Nucleation of superconductivity at a surface in a reversing magnetic field

The linearized Ginzburg–Landau operator H = −∂²/∂x² + (−i∂/∂y − A(x))² acts in the continuum half-plane, with ∂ψ/∂x = 0 at x = 0. The field B = A′ is −1 for 0 < x < 1.5, −2 for 1.5 < x < 3.5 and 1 for x > 3.5, and A(0) = 0. Enclose E, the bottom of the spectrum.

Bounds are rounded outwards (lower ones down, upper ones up), and the least values of G and the parabolas' minima are rounded down. Gaps come from the printed numbers.

Here A = −x, −2x + 1.5 and x − 9 in turn. For ψ = e^(iky)f(x), the potential for f is (A − k)², with lowest level E(k).

From above, take f = 55 − 12x − 4x² on 0 < x < 2.5, and 0 elsewhere.
x | ∫f² | ∫f′² | ∫Af² | ∫A²f²
0 to 1.5 | 28653/10 | 504 | −68787/40 | 421191/280
1.5 to 2.5 | 4208/15 | 2368/3 | −8504/15 | 124916/105
The best k is ⟨A⟩ ≈ −0.72687, with energy 0.4111 + 0.8563 − 0.5283, so E ≤ 0.740.

At k = −0.7, for any continuous F, expanding ∫(f′ + Ff)² ≥ 0 bounds E(k) by the least of G = F′ − F² + (A + 0.7)².
x | F | G | least
0 to 0.25 | 0.36x | 0.85 − 1.4x + 0.8704x² | 0.554
0.25 to 0.5 | −0.05 + 0.56x | 1.0475 − 1.344x + 0.6864x² | 0.547
0.5 to 0.75 | −0.13 + 0.72x | 1.1931 − 1.2128x + 0.4816x² | 0.554
0.75 to 1 | −0.22 + 0.84x | 1.2816 − 1.0304x + 0.2944x² | 0.545
1 to 1.25 | −0.38 + x | 1.3456 − 0.64x | 0.545
1.25 to 1.5 | −0.83 + 1.36x | 1.1611 + 0.8576x − 0.8496x² | 0.535
1.5 to 1.75 | −0.83 + 1.36x | 5.5111 − 6.5424x + 2.1504x² | 0.534
1.75 to 2 | −0.69 + 1.28x | 5.6439 − 7.0336x + 2.3616x² | 0.567
2 to 2.25 | 0.27 + 0.8x | 5.5671 − 9.232x + 3.36x² | 0.543
2.25 to 2.5 | 3.06 − 0.44x | −4.9636 − 6.1072x + 3.8064x² | 0.565
2.5 to 2.75 | 10.56 − 3.44x | −110.1136 + 63.8528x − 7.8336x² | 0.558
2.75 to 3 | 26.18 − 9.12x | −689.6724 + 468.7232x − 79.1744x² | 0.560
3 to 3.25 | 22.58 − 7.92x | −512.9364 + 348.8672x − 58.7264x² | 0.584
3.25 to 3.5 | 11.01 − 4.36x | −120.7401 + 87.2072x − 15.0096x² | 0.617
above 3.5 | −7.4 + 0.9x | 15.03 − 3.28x + 0.19x² | 0.874
The boundary term has the right sign, as F(0) = 0 ≥ 0, so E(−0.7) ≥ 0.534, against an uncertified estimate of 0.660.

Outside −8 ≤ k ≤ 2.5, |A − k| ≥ 2.5 for 0 ≤ x ≤ 3.5. Any zero of A − k then has 2.5 magnetic lengths of uniform field on each side. Cut out with Neumann ends, that oscillator starts above 0.98|B|, and the potential is higher everywhere else, so E(k) ≥ 0.98. In between, E(k) − k² is a minimum of functions linear in k, so it's concave and lies above its chords. Fine step potentials bound E(k) at each node:
k | E(k) ≥ | parabola below E back to the last node (rounded) | its minimum
−8 | 10.258 | – | –
−5 | 0.895 | k² + 9.8790k + 25.2900 | 0.895 at −5
−4.5 | 0.784 | k² + 9.2780k + 22.2850 | 0.764 at −4.64
−4 | 0.887 | k² + 8.7060k + 19.7110 | 0.762 at −4.35
−3 | 0.998 | k² + 7.1110k + 13.3310 | 0.689 at −3.56
−2 | 0.999 | k² + 5.0010k + 7.0010 | 0.748 at −2.50
−1.4 | 0.966 | k² + 3.3450k + 3.6890 | 0.891 at −1.67
−1 | 0.725 | k² + 1.7975k + 1.5225 | 0.725 at −1
−0.7 | 0.660 | k² + 1.4833k + 1.2083 | 0.658 at −0.74
−0.6 | 0.666 | k² + 1.3600k + 1.1220 | 0.659 at −0.68
0 | 0.999 | k² + 1.1550k + 0.9990 | 0.665 at −0.58
0.6 | 0.999 | k² − 0.6000k + 0.9990 | 0.909 at 0.30
1.2 | 0.999 | k² − 1.8000k + 1.7190 | 0.909 at 0.90
1.8 | 0.999 | k² − 3.0000k + 3.1590 | 0.909 at 1.50
2.5 | 0.999 | k² − 4.3000k + 5.4990 | 0.876 at 2.15
The weakest stretch, −1 to −0.7, gives E ≥ 0.658.

Finite elements at k = −0.69 give E ≤ 0.660397. Adding nodes where the bound is weakest, with each E(k) bounded to five places:
nodes | weakest k | lower | gap/max abs(B) | seconds
2 | −2.31 | −23 | 12 | 0.5
4 | −4.23 | −4.0 | 2.3 | 0.9
7 | −1.00 | −0.01 | 0.34 | 1
11 | −0.64 | 0.593 | 0.034 | 2
16 | −0.68 | 0.65994 | 2.3e-4 | 3
17 | −0.69 | 0.660304 | 4.7e-5 | 3
With 17 nodes, the parabolas stay above the unrounded upper bound outside [−0.7, −0.6], so any minimizing k lies there.

At k = −0.69, ⟨x⟩ ≈ 0.67, ⟨(A − k)²⟩ ≈ 0.270 and E″ ≈ 1.4, and the regions hold 0.9383, 0.0616 and 1.3e-7 of the state (uncertified). The band dips at least 0.339 below the bulk Landau level 1.